Casimir inequalities for a spin-(3/2, 1, ½) Heisenberg strip with three sites, five squares and two hexagons per cell

Each cell n ∈ ℤ has spins aₙ, bₙ and cₙ of lengths 3/2, 1 and ½ (ħ = 1), and

H = Σₙ [aₙ·bₙ + aₙ·cₙ + aₙ·aₙ₊₁ + bₙ·cₙ₊₁ + cₙ·bₙ₊₁ + cₙ·aₙ₊₂].

Bound the ground-state energy per cell, e, in exact rationals by adding angular momenta.

Bounds and percentage ranges are rounded outwards (lower ends down, upper ends up). The gap and percentages come from the printed bounds.

Averaged over n, let x = ⟨aₙ·bₙ⟩, y = ⟨aₙ·cₙ⟩, z = ⟨aₙ·aₙ₊₁⟩, u = ⟨bₙ·cₙ₊₁⟩, v = ⟨cₙ·bₙ₊₁⟩ and w = ⟨cₙ·aₙ₊₂⟩, so that e = x + y + z + u + v + w. A block here is two groups of spins, with one coupling inside each and one between them. The pairs in a group of total length A add up to [A(A + 1) − Σs(s + 1)]/2, and groups of lengths A ≥ B have a scalar product in [−B(A + 1), AB]. A block's lowest level is a linear inequality on the means, and a linear program combines these.

Single bonds give x ≥ −5/2, y ≥ −5/4, z ≥ −15/4, u ≥ −1, v ≥ −1 and w ≥ −5/4, so e ≥ −5/2 − 5/4 − 15/4 − 1 − 1 − 5/4 = −43/4 = −10.75.

Blocks of three spins:
- a₁·(b₁ + a₂) ≥ −3/2×(5/2 + 1), so x + z ≥ −21/4 (the last optimum had −25/4).
- c₁·(a₁ + a₃) ≥ −½×(3 + 1), so y + w ≥ −2 (was −5/2).
- c₂·(b₁ + b₃) ≥ −½×(2 + 1), so u + v ≥ −3/2 (was −2).
Then e = (x + z) + (y + w) + (u + v) ≥ −21/4 − 2 − 3/2 = −35/4 = −8.75. An optimal point is x = −9/4, y = −1, z = −3, u = −3/4, v = −3/4, w = −1.

Blocks of four spins:
- a₂·(a₁ + b₂ + a₃) ≥ −3/2×(4 + 1), so x + 2z ≥ −15/2 (was −33/4).
- b₂·(c₁ + a₂ + c₃) ≥ −1×(5/2 + 1), so x + u + v ≥ −7/2 (was −15/4).
- c₂·(b₁ + a₂ + a₄) ≥ −½×(4 + 1), so y + u + w ≥ −5/2 (was −11/4).
- c₁·(a₁ + b₂ + a₃) ≥ −½×(4 + 1), so y + v + w ≥ −5/2 (was −11/4).
Then e = (1/2)(x + 2z) + (1/2)(x + u + v) + (1/2)(y + u + w) + (1/2)(y + v + w) ≥ −15/4 − 7/4 − 5/4 − 5/4 = −8. An optimal point is x = −7/3, y = −5/6, z = −31/12, u = −7/12, v = −7/12, w = −13/12.

Blocks of five spins:
- a₂·(a₁ + b₂ + c₂ + a₃) ≥ −3/2×(9/2 + 1), so x + y + 2z ≥ −33/4 (was −25/3).
- a₃·(c₁ + a₂ + b₃ + c₃) ≥ −3/2×(7/2 + 1), so x + y + z + w ≥ −27/4 (was −41/6).
- a₃·(c₁ + a₂ + b₃ + a₄) ≥ −3/2×(9/2 + 1), so x + 2z + w ≥ −33/4 (was −103/12).
- c₂·(b₁ + a₂ + b₃ + a₄) ≥ −½×(5 + 1), so y + u + v + w ≥ −3 (was −37/12).
Then e = (1/5)(x + y + 2z) + (1/5)(x + y + z + w) + (1/5)(x + 2z + w) + (2/5)(x + u + v) + (3/5)(y + u + v + w) ≥ −33/20 − 27/20 − 33/20 − 7/5 − 9/5 = −157/20 = −7.85. An optimal point is x = −12/5, y = −19/20, z = −49/20, u = −3/5, v = −1/2, w = −19/20.

Blocks of six spins:
- a₃·(c₁ + a₂ + b₃ + c₃ + a₄) ≥ −3/2×(5 + 1), so x + y + 2z + w ≥ −9 (was −46/5).
Then e = (1/2)(x + y + 2z + w) + (1/2)(x + u + v) + (1/2)(y + u + v + w) ≥ −9/2 − 7/4 − 3/2 = −31/4 = −7.75. An optimal point is x = −5/2, y = −3/4, z = −9/4, u = −1/2, v = −1/2, w = −5/4.

All two-group blocks of up to six among nine consecutive spins (ordered a₁, b₁, c₁, a₂, …), with 24 unknowns, stay at −31/4.

From above, take products of blocks in which two groups at full length are coupled to their least total spin. The projection theorem gives the moments, and a bond between blocks has their product. Periods of 1, 2 and 3 cells were searched.
- Single spins, repeated every two cells: point a₁, b₂, c₂ up and b₁, c₁, a₂ down. Then x = −3/2, y = −3/4, z = −9/4, u = −1/2, v = −1/2 and w = −3/4, so e ≤ −25/4 = −6.25.
- Pairs: nothing lower was found.
- Up to four spins: nothing lower was found.

Numerically, locally translation-invariant density matrices on 8 spins certify e ≥ −7.641 (2 s for the best cluster tried), and a matrix-product state of bond dimension 32 certifies e ≤ −7.248 (2 s). The gap between the rational bounds −31/4 and −25/4 is 1.50, about 21% of |e| ≈ 7.248. By the numerical bounds, the rational lower bound's own error is 7 to 34% of that gap.

The matrix-product state has x = −1.892, y = −0.836, z = −2.508, u = −0.588, v = −0.616 and w = −0.809 (uncertified). Its excess over −31/4, which includes its own error, is the sum of each inequality's slack times its multiplier:

inequality | slack | multiplier | product
x + y + 2z + w ≥ −9 | 0.447 | 1/2 | 0.224
x + u + v ≥ −7/2 | 0.404 | 1/2 | 0.202
y + u + v + w ≥ −3 | 0.151 | 1/2 | 0.076

These products, from the rounded means, add up to 0.502.

With coupling J on the w bonds, e = x + y + z + u + v + Jw. Other blocks then matter too:
- c₂·(b₁ + a₂ + b₃) ≥ −½×(7/2 + 1), so y + u + v ≥ −9/4.

J | optimal x, y, z, u, v, w | e ≥
0 to 1 | −2, −3/4, −11/4, −1, −1/2, −3/4 | −7 − (3/4)J
1 to 4 | −5/2, −3/4, −9/4, −1/2, −1/2, −5/4 | −13/2 − (5/4)J